Three electrons on a sphere

Three electrons move on a continuous sphere of radius R = 1 bohr. In units of R and ħ²/mR², and with angular momenta l, H = Σ½lᵢ² + ΣV over three pairs, with V = 1/r along the chord r. E is the lowest level of symmetry ²Dᵉ.

Bounds are rounded outwards (lower ones down, upper ones up). Gaps come from the printed numbers.

Shells l = 0, 1, 2, 3, … have energies 0, 1, 3, 6, … This symmetry first occurs in the configuration sp², and has 1, 1, 3, 1, 2, 2, 6, … multiplets at kinetic energies 2, 3, 5, 6, 7, 9, 10, … So r ≤ 2 gives E ≥ 2 + 3 × 0.5 = 3.5.

In Legendre polynomials 1/r = ΣPₖ and r = 4/3 − (4/5)P₁ − (4/21)P₂ − … By exchange symmetry and angular momentum J, that state and the first of some other symmetries have these numbers of pairs.
pair | J | ⟨1/r⟩ = ⟨P₀⟩ + ⟨P₁⟩ + … | ⟨r⟩ | ²Dᵉ | ⁴Pᵉ | ²Pᵉ | ²Sᵉ
sp, antisymmetric | 1 | 1 − 1/3 = 2/3 | 8/5 | 3/2 | 2 | 1/2 | 3/2
sp, symmetric | 1 | 1 + 1/3 = 4/3 | 16/15 | 1/2 | 0 | 3/2 | 1/2
p², antisymmetric | 1 | 1 + 0 − 1/5 = 4/5 | 48/35 | 0 | 1 | 1 | 0
p², symmetric | 0 | 1 + 0 + 2/5 = 7/5 | 44/35 | 0 | 0 | 0 | 1
p², symmetric | 2 | 1 + 0 + 1/25 = 26/25 | 232/175 | 1 | 0 | 0 | 0
For ²Dᵉ, first order is 2 + 1 × (1.0000 + 0.6667 + 1.0400), so E ≤ 4.707. Bazley's V ≥ Π(ΠV⁻¹Π)⁻¹Π, with Π projecting on this configuration, puts 1/⟨r⟩ for ⟨1/r⟩, giving 2 + 1 × (0.9375 + 0.4688 + 0.7543) ≈ 4.161, but the untouched levels start at 3, so only that much is proved.

Projecting V + c on all products under a kinetic cut leaves the others above cut − 3c. For example 1/(V + 13.5) ≈ 0.0693 − 0.00403P₁ − 0.00350P₂ − 0.00310P₃ − … Against Rayleigh–Ritz there, relative to the Coulomb shift 2.45:
cut | multiplets | c | lower | upper | gap | time
5 | 2 | 0.1 | 4.229 | 4.596 | 15% | 10 ms
10 | 10 | 1.8 | 4.390 | 4.473 | 3.4% | 30 ms
17 | 28 | 4.1 | 4.414 | 4.456 | 1.7% | 0.16 s
30 | 64 | 8.5 | 4.427 | 4.450 | 0.94% | 0.48 s
45 | 132 | 13.5 | 4.432 | 4.447 | 0.61% | 1.8 s
At the last cut c = 0 would give 4.416. Altogether 4.432 ≤ E ≤ 4.447. In the trial state's main configurations, the projected (and trial) state has weight 0.915 (0.908) in sp², 0.059 (0.063) in s²d, 0.019 (0.020) in p²d, 0.003 (0.003) in sd² and 0.002 (0.003) in spf, and its pairs average P₁ ≈ −0.213 (−0.215), P₂ ≈ −0.018 (−0.020) and P₃ ≈ −0.004 (−0.004).

The same method encloses those other symmetries' lowest levels.
symmetry | first in | first order | lowest level | against E
⁴Pᵉ | sp² | 2 + 1 × (1.3333 + 0.8000) ≈ 4.133 | [4.10311, 4.10353] | 0.32847 to 0.34389 below
²Pᵉ | sp² | 2 + 1 × (0.3333 + 2.0000 + 0.8000) ≈ 5.133 | [4.807, 4.841] | 0.360 to 0.409 above
²Sᵉ | sp² | 2 + 1 × (1.0000 + 0.6667 + 1.4000) ≈ 5.067 | [4.773, 4.825] | 0.326 to 0.393 above